Keeping one direction of a positive remainder for an inverse-square-plus-linear potential in four dimensions

(a) A particle in four dimensions has H = −∇² + V with V = 4r + 8/r² (ħ²/2m = 1). E₀ is its lowest energy. Compare V with a solvable potential, then improve that bound by the Cauchy–Schwarz inequality.
(b) A particle in four dimensions has H = −∇² + V with V = 4r + 12/r² (ħ²/2m = 1). E₀ is its lowest energy with angular momentum ℓ = 1. The rest is as in (a).
(c) A particle in four dimensions has H = −∇² + V with V = 4r + 16/r² (ħ²/2m = 1). E₀ is its lowest energy with angular momentum ℓ = 2. The rest is as in (a).

Bounds are rounded outwards (lower ones down, upper ones up). Percentages come from the rounded numbers as printed.

(a) The ground state has no node, so work among radial states. Here ∇²ψ = ψ″ + 3ψ′/r, with weight r³.

With the Kratzer potential V₀ = 8/r² − 14/r, H₀ has levels eₙ = −196/(2n + 7)². It has φ = r² e^(−2r) at energy e₀ = −4 and a gap Δ = 128/81 above it. The remainder P = V − V₀ − 89/6 is nonnegative,
  r(V − V₀ − 89/6) = 4r² − 89r/6 + 14 = 4(r − 89/48)² + 143/576 ≥ 0
and dropping it gives E₀ ≥ −4 + 89/6 = 65/6.

Keep instead P ≥ |Pφ⟩⟨Pφ|/⟨P⟩ and H₀ ≥ e₀ + Δ(1 − |φ⟩⟨φ|). Their sum exceeds e₀ by at least the lower eigenvalue δ of a 2 × 2 matrix on the span of φ and Pφ, with trace Δ + ⟨P²⟩/⟨P⟩ and determinant Δ⟨P⟩. Averaging over the normalized φ², ⟨rⁿ⁺¹⟩/⟨rⁿ⟩ = (n + 8)/4, so ⟨1/r²⟩ = 8/21, ⟨1/r⟩ = 4/7, ⟨r⟩ = 2 and ⟨r²⟩ = 9/2. Then
  ⟨P⟩ = ⟨4r − 89/6 + 14/r⟩ = 8 − 89/6 + 8 = 7/6
  ⟨P²⟩ = ⟨16r² − 356r/3 + 11953/36 − 1246/(3r) + 196/r²⟩ = 72 − 712/3 + 11953/36 − 712/3 + 224/3 = 145/36
  trace = 128/81 + (145/36)/(7/6) = 5707/1134 and determinant = 448/243
so E₀ ≥ 65/6 + δ = 65/6 + 5707/2268 − √((5707/2268)² − 448/243) > 11.231. From above, φ itself gives E₀ ≤ 65/6 + 7/6 = 12.

Take ψ = (1 + r/4)φ with φ = r^(7/2) e^(−3r), so that ψ′/φ = −3r/4 − 15/8 + 7/(2r). Averaging over the normalized φ², ⟨rⁿ⁺¹⟩/⟨rⁿ⟩ = (n + 11)/6, so ⟨1/r²⟩ = 2/5, ⟨1/r⟩ = 3/5, ⟨r⟩ = 11/6, ⟨r²⟩ = 11/3 and ⟨r³⟩ = 143/18. Then
  norm = ⟨r²/16 + r/2 + 1⟩ = 11/48 + 11/12 + 1 = 103/48
  kinetic = ⟨9r²/16 + 45r/16 − 111/64 − 105/(8r) + 49/(4r²)⟩ = 33/16 + 165/32 − 111/64 − 63/8 + 49/10 = 803/320
  potential = ⟨r³/4 + 2r² + 4r + 1/2 + 4/r + 8/r²⟩ = 143/72 + 22/3 + 22/3 + 1/2 + 12/5 + 16/5 = 8191/360
and E₀ ≤ (803/320 + 8191/360)/(103/48) = 14551/1236 < 11.773.

So 11.231 ≤ E₀ ≤ 11.773, a gap of 25% of the zero-point energy (2.21). Numerically (uncertified) E₀ ≈ 11.7378. On the same scale the lower bounds 10.833 and 11.231 miss it by 41% and 23%, and the upper bounds 12.000 and 11.773 by 12% and 1.6%. The projection recovers 44% of what dropping P lost.

(b) Writing ψ = rYf(r), with Y a spherical harmonic, makes f a radial function in 6 dimensions, with ∇²f = f″ + 5f′/r and weight r⁵.

With the Kratzer potential V₀ = 12/r² − 18/r, H₀ has levels eₙ = −324/(2n + 9)². It has φ = r² e^(−2r) at energy e₀ = −4 and a gap Δ = 160/121 above it. The remainder P = V − V₀ − 84/5 is nonnegative,
  r(V − V₀ − 84/5) = 4r² − 84r/5 + 18 = 4(r − 21/10)² + 9/25 ≥ 0
and dropping it gives E₀ ≥ −4 + 84/5 = 64/5.

Averaging over the normalized φ², ⟨rⁿ⁺¹⟩/⟨rⁿ⟩ = (n + 10)/4, so ⟨1/r²⟩ = 2/9, ⟨1/r⟩ = 4/9, ⟨r⟩ = 5/2 and ⟨r²⟩ = 55/8. Then
  ⟨P⟩ = ⟨4r − 84/5 + 18/r⟩ = 10 − 84/5 + 8 = 6/5
  ⟨P²⟩ = ⟨16r² − 672r/5 + 10656/25 − 3024/(5r) + 324/r²⟩ = 110 − 336 + 10656/25 − 1344/5 + 72 = 86/25
  trace = 160/121 + (86/25)/(6/5) = 7603/1815 and determinant = 192/121
so E₀ ≥ 64/5 + δ = 64/5 + 7603/3630 − √((7603/3630)² − 192/121) > 13.22. From above, φ itself gives E₀ ≤ 64/5 + 6/5 = 14.

Take f = (1 + r/4)φ with φ = r^(7/2) e^(−3r), so that f′/φ = −3r/4 − 15/8 + 7/(2r). Averaging over the normalized φ², ⟨rⁿ⁺¹⟩/⟨rⁿ⟩ = (n + 13)/6, so ⟨1/r²⟩ = 3/11, ⟨1/r⟩ = 1/2, ⟨r⟩ = 13/6, ⟨r²⟩ = 91/18 and ⟨r³⟩ = 455/36. Then
  norm = ⟨r²/16 + r/2 + 1⟩ = 91/288 + 13/12 + 1 = 691/288
  kinetic = ⟨9r²/16 + 45r/16 − 111/64 − 105/(8r) + 49/(4r²)⟩ = 91/32 + 195/32 − 111/64 − 105/16 + 147/44 = 2803/704
  potential = ⟨r³/4 + 2r² + 4r + 3/4 + 6/r + 12/r²⟩ = 455/144 + 91/9 + 26/3 + 3/4 + 3 + 36/11 = 5097/176
and E₀ ≤ (2803/704 + 5097/176)/(691/288) < 13.73.

So 13.22 ≤ E₀ ≤ 13.73, a gap of 18% of the height above the bottom of the well (2.78). Numerically (uncertified) E₀ ≈ 13.680. On the same scale the lower bounds 12.80 and 13.22 miss it by 32% and 17%, and the upper bounds 14.00 and 13.73 by 12% and 1.8%. The projection recovers 48% of what dropping P lost.

(c) Writing ψ = r²Yf(r), with Y a spherical harmonic, makes f a radial function in 8 dimensions, with ∇²f = f″ + 7f′/r and weight r⁷.

With the Kratzer potential V₀ = 16/r² − 22/r, H₀ has levels eₙ = −484/(2n + 11)². It has φ = r² e^(−2r) at energy e₀ = −4 and a gap Δ = 192/169 above it. The remainder P = V − V₀ − 75/4 is nonnegative,
  r(V − V₀ − 75/4) = 4r² − 75r/4 + 22 = 4(r − 75/32)² + 7/256 ≥ 0
and dropping it gives E₀ ≥ −4 + 75/4 = 59/4.

Averaging over the normalized φ², ⟨rⁿ⁺¹⟩/⟨rⁿ⟩ = (n + 12)/4, so ⟨1/r²⟩ = 8/55, ⟨1/r⟩ = 4/11, ⟨r⟩ = 3 and ⟨r²⟩ = 39/4. Then
  ⟨P⟩ = ⟨4r − 75/4 + 22/r⟩ = 12 − 75/4 + 8 = 5/4
  ⟨P²⟩ = ⟨16r² − 150r + 8441/16 − 825/r + 484/r²⟩ = 156 − 450 + 8441/16 − 300 + 352/5 = 317/80
  trace = 192/169 + (317/80)/(5/4) = 72773/16900 and determinant = 240/169
so E₀ ≥ 59/4 + δ = 59/4 + 72773/33800 − √((72773/33800)² − 240/169) > 15.10. From above, φ itself gives E₀ ≤ 59/4 + 5/4 = 16.

Take f = (1 − r)φ with φ = r⁵ e^(−4r), so that f′/φ = 4r − 10 + 5/r. Averaging over the normalized φ², ⟨rⁿ⁺¹⟩/⟨rⁿ⟩ = (n + 18)/8, so ⟨1/r²⟩ = 4/17, ⟨1/r⟩ = 8/17, ⟨r⟩ = 9/4, ⟨r²⟩ = 171/32 and ⟨r³⟩ = 855/64. Then
  norm = ⟨r² − 2r + 1⟩ = 171/32 − 9/2 + 1 = 59/32
  kinetic = ⟨16r² − 80r + 140 − 100/r + 25/r²⟩ = 171/2 − 180 + 140 − 800/17 + 100/17 = 147/34
  potential = ⟨4r³ − 8r² + 4r + 16 − 32/r + 16/r²⟩ = 855/16 − 171/4 + 9 + 16 − 256/17 + 64/17 = 6635/272
and E₀ ≤ (147/34 + 6635/272)/(59/32) = 15622/1003 < 15.58.

So 15.10 ≤ E₀ ≤ 15.58, a gap of 14% of the height above the bottom of the well (3.49). Numerically (uncertified) E₀ ≈ 15.494. On the same scale the lower bounds 14.75 and 15.10 miss it by 21% and 11%, and the upper bounds 16.00 and 15.58 by 14% and 2.5%. The projection recovers 47% of what dropping P lost. Temple's inequality can't use this φ and this gap, because ⟨P⟩ ≥ Δ.